9 repelling beads joined by 13 springs

Classical beads a to i move in a plane. Each of the springs ab, ac, ai, bc, bd, cd, de, ef, eh, fg, fh, gh, gi has the energy r²/2, and each of the 36 pairs of beads adds 1/r, r being their distance. Springs can cross. Enclose the lowest energy E₀.

Bounds are rounded outwards (lower ones down, upper ones up), the best c down, and energies in other dimensions up. Unless stated otherwise, gaps come from the printed bounds, and shares of the gap are rounded so that they add up.

For any w > 0, 1/r ≥ m(w) − wr²/2 with m = (3/2)w^(1/3), and equality at w = 1/r³. Giving each pair a weight w leaves Σ m(w) plus a quadratic form in the positions, with the matrix Ω = L − L(w), where L is the springs' graph Laplacian and L(w) that of the weights. So Ω ⪰ 0 proves E₀ ≥ Σ m(w).

Equal weights. The degrees are 3, 3, 3, 3, 3, 3, 3, 3, 2, and det(λ − L) = λ(λ − 3)(λ − 4)²(λ − 5)(λ² − 4λ + 2)(λ² − 6λ + 6). Its lowest nonzero root, 0.5858, must cover the eigenvalue 9w of L(w), so w = 0.06508 (rounded down) and E₀ ≥ 21.72.

Paths. There are 13, 11, 12 pairs at graph distances D = 1, 2, 3. Try w = c/D³. By Cauchy–Schwarz a pair's r² is at most D times the sum of r² along a shortest path, so it loads each spring there by c/D², shared equally among such paths. The loads, divided by c, are
de: 1 + 4/4 + 6/9 = 2.6667
ai gi: 1 + 3/4 + 5/9 = 2.3056
bd cd ef eh: 1 + (3/2)/4 + 3/9 = 1.7083
ab ac fg gh: 1 + (3/2)/4 + 2/9 = 1.5972
bc fh: 1
Loads up to 1 keep Ω ⪰ 0, so c ≈ 0.3750. The unrounded c gives m ≈ 1.0817, 0.5408, 0.3606 and E₀ ≥ 24.33. Testing Ω directly allows c = 0.5117, for 26.99.

Free weights. E is convex in the Gram matrix of the beads, so its minimum in 8 dimensions is easy to find, and its unrounded distances give the best w, here rounded down.
pairs | D | r | w | m | r in 2D
ab ac fg gh | 1 | 1.192 | 0.591 | 1.2588 | 1.02–1.38
ai gi | 1 | 1.420 | 0.349 | 1.0561 | 1.46
bc fh | 1 | 0.913 | 1.31 | 1.6413 | 0.81
bd cd ef eh | 1 | 1.213 | 0.56 | 1.2364 | 1.03–1.40
de | 1 | 1.546 | 0.27 | 0.9695 | 1.57
ad eg | 2 | 1.814 | 0.167 | 0.8260 | 2.04
ag | 2 | 2.560 | 0.0596 | 0.5859 | 2.64
be ce df dh | 2 | 2.563 | 0.0594 | 0.5853 | 2.19–2.86
bi ci fi hi | 2 | 2.378 | 0.0743 | 0.6306 | 2.02–2.70
ae dg | 3 | 2.692 | 0.0512 | 0.5570 | 2.88
af ah bg cg | 3 | 3.140 | 0.0323 | 0.4777 | 2.71–3.51
bf bh cf ch | 3 | 3.359 | 0.0263 | 0.4461 | 2.38–3.94
di ei | 3 | 2.480 | 0.0655 | 0.6047 | 2.70
Ω has the diagonal 1.127, 0.32, 0.32, 1.208, 1.208, 0.32, 1.127, 0.32, 0.874, and exact elimination finds only the positive pivots 1.13, 0.172, 0.02, 0.319, 0.187, 0.008, 0.03, 0.001. So E₀ ≥ 29.46. Weights of 14 digits (<0.01 s) give 29.47, and with the best of 150 descents in 2D,
29.47 ≤ E₀ ≤ 30.01.

Relative to the upper bound, the gap is 28% with equal weights, 19% with paths, 10% with the best c and 1.8% with free weights. The relaxed optimum spans 4 dimensions (numerically), with Σx² = 15.3, 5.28, 0.417, 0.417 along its principal axes. The trial has Σx² = 15.3, 6.42. Of the gap, from unrounded values, 3.6% is the quadratic form Ω, and the tangents lose 96.4%, led by the rows of ab (22.1%), bd (21.7%) and bf (12.0%). The best energies found in 1D (36.41) and in 3D (29.48) obey the same bound.